From density inequalities to an energy bound: Si¹²⁺

Si¹²⁺ (helium-like silicon) has 2 electrons and a fixed nucleus, with H = Σᵢ(−½∇ᵢ² − 14/rᵢ) + W (continuum, nonrelativistic, atomic units), where W = 1/r₁₂. A state with density ρ has kinetic energy T ≥ K∫ρ^(5/3) with K = 2.235 (Lieb–Thirring, with Frank, Hundertmark, Jex and Nam's constant), and ⟨W⟩ ≥ D(ρ) − C∫ρ^(4/3) with C = 1.68 (Lieb–Oxford), where D is the Hartree energy. Use them to bound Si¹²⁺'s lowest energy E.

Bounds are rounded outwards (lower ones down, upper ones up). Gaps and percentages come from the printed numbers.

The Hartree–Fock determinant 1s² ¹S gives E ≤ −187.3. It has T = 187.4 against K∫ρ^(5/3) = 133.5, and a repulsion 8.5 below its Hartree energy against the allowance C∫ρ^(4/3) = 16.6 (ρ spherically averaged). So Lieb–Thirring gives away 53.9, or 29% of T, and Lieb–Oxford 8.1.

Without W, Lieb–Thirring gives E ≥ −1.471 × 14² × 2^(1/3) ≥ −364, where the exact shells give −14²(2/2) ≥ −196.0. To keep W, use D(ρ) ≥ ∫Vρ − D(σ), which drops D(ρ − σ) ≥ 0. Here σ is a sum of Gaussians of charges q and radii a, with the potential V = Σq erf(r/a)/r. Then E ≥ 2μ − D(σ) + ∫min[Kρ^(5/3) − Cρ^(4/3) − (14/r − V + μ)ρ], minimized over ρ at each point. With (q, a) = (0.14, 0.012), (0.4, 0.037), (1.46, 0.096) and μ = −54, E ≥ −365. That is still 169 below the bare shells.

Instead, apply Lieb–Thirring only to a share ε of T, just to tame the concave term, and keep the rest exact. As f(ρ) = εKρ^(5/3) − Cρ^(4/3) ≥ −C²ρ/(4εK), that costs about εT + 2C²/(4εK) = 187.4ε + 0.631/ε, which suggests ε ≈ 0.058. The full bound is best at ε = 0.056, which leaves 2 electrons in h = −0.472∇² − 14/r + V − C²/(0.224K), a shift of about 5.64. Then (q, a) = (0.59, 0.049), (1.4, 0.11) gives D(σ) ≤ 17.69 (the unrounded sum of self-energies near 2.83, 7.11 and a cross term near 7.74) and, per electron, the lower bounds 1s² −91.58, so E ≥ −183.16 − 17.69 ≥ −200.9.

A better line under f is a tangent to its convex envelope g, taken at the local value of σ: f(ρ) ≥ g(σ) + g′(σ)(ρ − σ). For ε = 0.063, g = f above ρ = (C/(2εK))³ = 212, where the determinant has about 0.65 electrons. Now h = −0.4685∇² − 14/r + V + g′(σ), with (q, a) = (0.06, 0.025), (0.79, 0.061), (1.14, 0.12). The tables give its terms at a few radii (adding V's parts as rounded), and then its filled levels beside the unscreened ones.

r | σ | V | g′(σ)
0.05 | 431 | 1.2 + 11.9 + 10.1 = 23.2 | −3.53
0.1 | 102 | 0.6 + 7.7 + 8.7 = 17.0 | −5.01
0.2 | 7.38 | 0.30 + 3.95 + 5.59 = 9.84 | −5.01

subshell | electrons | −14²/(1.874n²) | determinant's orbital energy | level ≥
1s | 2 | −105 | −89.4 | −91.03

With D(σ) ≤ 17.45 (the unrounded sum of self-energies near 0.0574, 4.08, 4.32 and cross terms near 0.811, 0.630, 7.55) and ∫[σg′(σ) − g(σ)] ≤ 1.02, E ≥ −182.06 − 17.45 − 1.02 ≥ −200.6. Other shares, with σ refitted, give:

ε | constant shift: E ≥ | tangent: E ≥ | gain
0.02 | −214.2 | −214.2 | none
0.03 | −205.6 | −205.6 | none
0.1 | −205.2 | −201.8 | 3.4
0.3 | −257.8 | −214.6 | 43.2

Evaluating each step in the determinant splits the gap (uncertified):

step | constant, ε = 0.056 | tangent, ε = 0.063
Lieb–Oxford | 8.10 | 8.10
Lieb–Thirring on εT | 3.02 | 3.40
replacing f by a line | 2.11 | 1.41
D(ρ − σ) | 0.02 | 0.01
the rest (orbital relaxation, mesh and rounding) | 0.35 | 0.38

The pointwise, constant and tangent bounds miss the determinant by 95%, 7.3% and 7.1% of its energy. In the last, Lieb–Oxford causes 61% of the gap. With only 2 electrons, −200.6 is 4.6 below the bound with no repulsion at all. Onsager's smearing, which needs no share of T, gives the best bound, E ≥ −192.2. The pointwise, constant and tangent bounds took 0.6, 0.5 and 3 seconds, but the constant one started from the σ of Onsager's bound, which took 0.8.